Completing the square for Li₄H₄¹⁵⁺ as a square prism

Nuclei 1–4 (charge 1) are at height z = 0.25, 0.35 from the z axis, at azimuths 0°, 90°, 180° and 270°; nuclei 5–8 (charge 3) are at height z = −0.25, 0.35 from the z axis, at azimuths 0°, 90°, 180° and 270°. They are held fixed. An electron in ℝ³, at distances r₁, …, r₈ from them, has H = −½Δ − 1/r₁ − 1/r₂ − 1/r₃ − 1/r₄ − 3/r₅ − 3/r₆ − 3/r₇ − 3/r₈ in atomic units. We bound its ground energy E from below by an inequality that holds point by point.

Bounds are rounded outwards (lower ones down, upper ones up). Gaps, and the percentages of them closed, come from the printed numbers.

For any real vector field F, ‖∇ψ + Fψ‖² ≥ 0 shows that E is at least the infimum of W = V + ½div F − ½|F|², V being H's potential. With unit vectors uᵢ pointing away from the nuclei, div uᵢ = 2/rᵢ. So F = u₁ + u₂ + u₃ + u₄ + 3u₅ + 3u₆ + 3u₇ + 3u₈ cancels V exactly, but reaches |F| = 16 far away and proves only E ≥ −128.

The point group C₄v makes the sites within {1–4} and {5–8} equivalent. The distances are
site | to 1 | to 2 | to 3 | to 4 | to 5 | to 6 | to 7 | to 8
1 | 0 | 0.495 | 0.7 | 0.495 | 0.5 | 0.704 | 0.860 | 0.704
5 | 0.5 | 0.704 | 0.860 | 0.704 | 0 | 0.495 | 0.7 | 0.495

Keep those cusps but let F = Σ fᵢuᵢ weaken with tᵢ = rᵢ/(rᵢ + 0.5). Then V + ½div F = Σ [(fᵢ − Zᵢ)/rᵢ + ½uᵢ·∇fᵢ], Zᵢ being the charges. Tuning the coefficients, and then searching among round ones nearby, gives
f₁ = 1 − 2t₁ − 4.5t₁² + 1.5t₁(t₂+t₄) + 0.5t₁t₃ + 1.5t₁(t₆+t₈) − 0.5t₁t₇,
f₅ = 3 − 4.5t₅ − 8t₅² + 3t₅t₁ + 0.5t₅(t₂+t₄) − 3.5t₅t₃ + 5.5t₅(t₆+t₈) − t₅t₇,
and the others by symmetry. Far away every t is 1, so Σ fᵢ = 4×0.5 + 4×1 = 6 and W = −18. At some nearer points, in floating point, with W from the two rounded columns before it:
point | all tᵢ | all fᵢ | V + ½div F | ½F² | W
centroid | 0.46 0.46 0.46 0.46 0.46 0.46 0.46 0.46 | 0.40 0.40 0.40 0.40 1.45 1.45 1.45 1.45 | −27.505 | 3.024 | −30.529
midway 1–2 | 0.33 0.33 0.53 0.53 0.53 0.53 0.60 0.60 | 0.82 0.82 0.22 0.22 1.13 1.13 1.34 1.34 | −19.408 | 9.646 | −29.054
midway 5–6 | 0.53 0.53 0.60 0.60 0.33 0.33 0.53 0.53 | 0.28 0.28 0.03 0.03 2.04 2.04 1.00 1.00 | −28.655 | 1.811 | −30.466
midway 1–5 | 0.33 0.53 0.60 0.53 0.33 0.53 0.60 0.53 | 0.89 0.17 0.08 0.17 2.15 0.94 1.40 0.94 | −23.270 | 6.825 | −30.095
midway 5–7 | 0.55 0.55 0.55 0.55 0.41 0.41 0.41 0.41 | 0.16 0.16 0.16 0.16 1.60 1.60 1.60 1.60 | −30.984 | 0.145 | −31.129
At a nucleus W stays finite, but can depend on the direction of approach: −26.49 ± 4.22 at 1 and −29.00 ± 0.87 at 5. The lowest value that a search finds is −31.44, at the distances 0.76, 0.75, 0.76, 0.76, 0.39, 0.39, 0.39, 0.39 from the nuclei. Points prove nothing between them, so interval arithmetic covers space, up to symmetry, with about 40000 boxes, and proves W ≥ −31.5 in all of them and beyond. Hence E ≥ −31.5.

W is concave in the coefficients, so tuning them is a convex problem. The proved floors below come from unrounded coefficients, tuned with a penalty on their size and a margin far away to spare boxes; the last column is the optimum without those, on sample points and uncertified. If ten million boxes give no proof, the penalty is raised, and the table counts only the last try. Gaps are measured from the top of −30.296 ≤ E ≤ −30.281, which 15 Sturmian shells give in 1.4 s.
terms in fᵢ | coefficients | E ≥ | gap/(−E) | boxes | time | optimum
tᵢ | 2 | −45.8 | 51% | 2000 | 0.3 s | −45.5
up to tᵢ² | 4 | −39.5 | 30% | 5000 | 0.2 s | −39.1
up to tᵢ⁴ | 8 | −34.2 | 13% | 40000 | 0.4 s | −34.1
up to tᵢ², tᵢtⱼ | 14 | −31.13 | 2.8% | 300000 | 2.7 s | −31.06
up to tᵢ³, tᵢtⱼ | 16 | −30.54 | 0.86% | 3000000 | 19 s | −30.53
up to tᵢ⁴, tᵢtⱼ, tᵢ²tⱼ, tᵢtⱼ² | 38 | −30.39 | 0.36% | 7000000 | 47 s | −30.35

From the optimum −39.1, two more powers of tᵢ close 57% of the gap, and the products tᵢtⱼ instead close 91%. In the second row, 55% of the optimum's Lagrange multipliers sit within 0.025 of {5–8}, where W swings over −31.05 ± 8.09 with the direction. With the products that swing is ± 0.70. Leaving out one product and its symmetric partners widens the fourth row's optimal gap by under a fifth for t₁t₂ (0.495 apart), t₁t₃ (0.7 apart), t₁t₅ (0.5 apart), t₁t₆ (0.704 apart), t₁t₇ (0.860 apart), t₅t₆ (0.495 apart) or t₅t₇ (0.7 apart).